A Delsarte–Yudin test of the axes through a Reed–Solomon code of length 5 and dimension 2 over GF(5) as a ground state of 1/r³ on ℝP¹⁹

N = 25 undirected axes in ℝ²⁰ act as classical particles. Two at an angle θ have the distance r = sin θ. The energy E sums 1/r³ over all 300 pairs, and E₀ is its minimum. The candidate is the axes through the values of all polynomials of degree below 2 over GF(5) at 5 fixed points, with each symbol replaced by a vertex of a regular simplex in ℝ⁴ centred at 0 and the whole vector normalized.

Bounds are rounded outwards (lower ones down, upper ones up). Unlike other decimals, differences from a bound (also as percentages) use its printed value.

Words that differ in w places have the inner product 1 − (1/4)w. Any 2 symbols determine a word, so inclusion–exclusion counts its partners as 20 at w = 4, 4 at w = 5. For axes these inner products are squared.

With t = cos²θ, a pair has f(t) = 1/(1 − t)^(3/2). The zonal polynomials of ℝP¹⁹ are P₁ = (20t − 1)/19, P₂ = (176t² − 44t + 1)/133, P₃ = (5824t³ − 3120t² + 360t − 5)/3059, … Decimals are calculated from unrounded values, and then rounded.
t | partners n | f | P₁ | P₂ | P₃
0 | 20 | 1 | −1/19 | 1/133 | −5/3059
1/16 | 4 | 1.101649 | 1/76 | −17/2128 | 431/195776
So E/N = ½ Σ n f = 12.2033. The candidate's structure factors S_k = 1 + Σ n P_k are S₁ = 0, S₂ = 85/76, S₃ = 6825/6992, so it's a 1-design. Any configuration's S_k are sums of squares, and for h = Σ c_k P_k,
2E/N = 25c₀ − h(1) + Σ n (f − h) + Σ_(k≥1) c_k S_k.
A bound needs h ≤ f and c₁, c₂, … ≥ 0.

Interpolating f at its own 0, 1/16, 1/16 gives Newton coefficients 1, 1.626378, 2.180163, and h = 1.089371 + 1.9334 P₁ + 1.64751 P₂. It proves E₀/N ≥ 11.2819, and misses the candidate by (c₂S₂)/2 ≈ 0.921.

With S₁ = 0 the 24 partners have the mean t = 1/96, so Jensen's inequality suggests a tangent there. At t = 1/96, f = 1.015831 and f′ = 1.539786, so the tangent is h = 1.076781 + 1.462797 P₁. The slack f − h = (t − 1/96)² f⁽²⁾(ξ)/2 is nonnegative, like every derivative of f. Hence E₀/N ≥ (25c₀ − h(1))/2 ≈ (25 × 1.076781 − 2.53958)/2, and
12.1899 ≤ E₀/N ≤ 12.2033.

These bounds differ by 0.0134, which is 1.5% of the 0.906 saved over random positions. Of the slack, 15.6% comes from t = 0 and 84.4% from t = 1/16. The candidate is not a ground state: numerical descent reaches a verified E/N ≤ 12.1917, which is below the candidate's E/N by 0.0116, or 87% of the gap. So 12.1899 ≤ E₀/N ≤ 12.1917.